Free energy of the Blume–Emery–Griffiths model on the dual martini lattice

The infinite dual martini lattice has sites A and B in each cell (x,y). The bonds are A–A(1,0), A–A(0,1), A–A(1,−1), A–B, A–B(−1,0), A–B(0,−1) and their translates, where a bare letter means cell 0. Each site has a spin σ = +1, 0 or −1. The Boltzmann weight has a factor (6/5)^(σᵢσⱼ) · (3/4)^(σᵢ²σⱼ²) for each bond and 6^(σᵢ²) for each site. Z sums these weights on a box of N sites with free boundaries. Bound p = lim (ln Z)/N, which is −βf per site.

Bounds are rounded outwards (lower ones down, upper ones up). Gaps and percentages come from the printed numbers, unless stated otherwise.

Give the states +, 0, − independent probabilities (7/22, 4/11, 7/22) on A; (7/16, 1/8, 7/16) on B. By Gibbs–Bogoliubov, p is at least any state's entropy plus its mean log weight, here 1.0399 + 1.4427 ln(3/4) + (133/176) ln 6, so p ≥ 1.9788.

Order the sites by y, then x, then letter, and write the weight as a product of one factor W per site, which depends on that site and on a few earlier ones, its shield. Summing over the last site turns its W into a number R(shield), and so on backwards, so each site multiplies Z by between min R and max R. Moving a positive factor from some sites in one W to their translates in another leaves p unchanged, and can make R more even. Each site is numbered 0, and its shield 1, 2, … is the first k of its list, but always includes those before the semicolon, with which it interacts.
A: B(−1,0), A(−1,0), A(1,−1), B(0,−1), A(0,−1); A(2,−1), B(1,−1), A(3,−1)
B: A; A(2,−1), A(1,−1), B(1,−1), A(3,−1), A(−1,0), B(2,−1), B(−1,0)
Shield states are listed up to reversing all spins.

With nothing moved, only the sites that interact with site 0 matter.
A: W = (6/5)^(σ₀σ₁ + σ₀σ₂ + σ₀σ₃ + σ₀σ₄ + σ₀σ₅) · (3/4)^(σ₀²σ₁² + σ₀²σ₂² + σ₀²σ₃² + σ₀²σ₄² + σ₀²σ₅²) · 6^(σ₀²). The 122 sums run from R(+++−−) = 1.7086 + 1 + 1.1865 ≈ 3.895 to R(00000) = 2×6.00 + 1 = 13.00.
B: W = (6/5)^(σ₀σ₁) · (3/4)^(σ₀²σ₁²) · 6^(σ₀²), so R(+) = 27/5 + 1 + 15/4 = 203/20, R(0) = 2×6 + 1 = 13.
Hence, rounding outwards, 3.895 × 203/20 ≤ e^(2p) ≤ 13.00 × 13, and 1.838 ≤ p ≤ 2.565.

At k = 1, move factors from 2 of A to 0 of A; 3 of A to 0 of A; 5 of A to 0 of A; 1 of A to 0 of B; 4 of A to 0 of B and 1 of B to 0 of A.
A: W = (6/5)^(σ₀σ₁ + σ₀σ₂ + σ₀σ₃ + σ₀σ₄ + σ₀σ₅) · (3/4)^(σ₀²σ₁² + σ₀²σ₂² + σ₀²σ₃² + σ₀²σ₄² + σ₀²σ₅²) · 6^(σ₀²) · (11/13)^(3σ₀² − σ₂² − σ₃² − σ₅²) · (7/6)^(σ₁² + σ₄²) · (11/14)^(σ₀²). The 122 sums run from R(++0−−) = 2×1.718 + 1.901 = 5.337 to R(00000) = 2×2.856 + 1 = 6.712.
B: W = (6/5)^(σ₀σ₁) · (3/4)^(σ₀²σ₁²) · 6^(σ₀²) · (6/7)^(2σ₀²) · (14/11)^(σ₁²), so R(+) = 1944/385 + 14/11 + 270/77 = 344/35, R(0) = 2×216/49 + 1 = 481/49.
Hence, rounding outwards, 5.336 × 481/49 ≤ e^(2p) ≤ 6.713 × 344/35, and 1.979 ≤ p ≤ 2.095.

Next, arbitrary moved factors are optimized for each side separately, the lower one by a local search. The upper bound is then the Markov entropy decomposition, which replaces the entropy per site by that of a site given its shield. Gaps are relative to Δ = p − 1.9095, the gain over uniformly random states, which is 0.105 at the midpoint of the best bounds.
k | shield states | p ≥ | p ≤ | gap/Δ | time
1 | 124 | 1.988 | 2.039 | 49% | 0.3 s
2 | 127 | 1.989 | 2.039 | 48% | 0.2 s
3 | 136 | 1.995 | 2.036 | 39% | 0.2 s
4 | 163 | 1.999 | 2.028 | 28% | 0.2 s
5 | 244 | 1.999 | 2.028 | 28% | 0.3 s
6 | 730 | 2.003 | 2.026 | 22% | 0.6 s
7 | 2,188 | 2.0103 | 2.0178 | 7.1% | 6 s
8 | 6,562 | 2.0108 | 2.0172 | 6.1% | 40 s

Adding B(1,−1) for A and B(2,−1) for B at k = 7 divides the gap by 3.1, while adding A(3,−1) for B at k = 5 doesn't change it to the digits shown. The Bethe approximation, 2.0081, lies 2.6% of Δ below the best lower bound. At k = 5, the upper bound is 2.565 with nothing moved, 2.083 with one-site factors, 2.030 with pairs and 2.028 with triples, as with all factors. Leaving one site that doesn't interact with site 0 out of a k = 5 shield raises the unrounded upper bound by these shares of Δ: for B, A(2,−1) 6.3%, A(1,−1) 7.1%, B(1,−1) 8.1%, A(3,−1) under 0.001%.

The local distribution that attains the k = 8 upper bound has, uncertified, ⟨σᵢσⱼ⟩ = 0.150, ⟨σᵢ²σⱼ²⟩ = 0.518 and ⟨σᵢ²⟩ = 0.775, against 0, 0.481 and 0.756 in the product state. With the weight 6^(σᵢ²) changed to w^(σᵢ²), w = 24/5 gives p ≤ 1.8474 and w = 15/2 gives p ≤ 2.1933. As p is convex in ln w, with slope ⟨σᵢ²⟩, chords to p ≥ 2.0108 prove 0.732 ≤ ⟨σᵢ²⟩ ≤ 0.818, averaged over sites.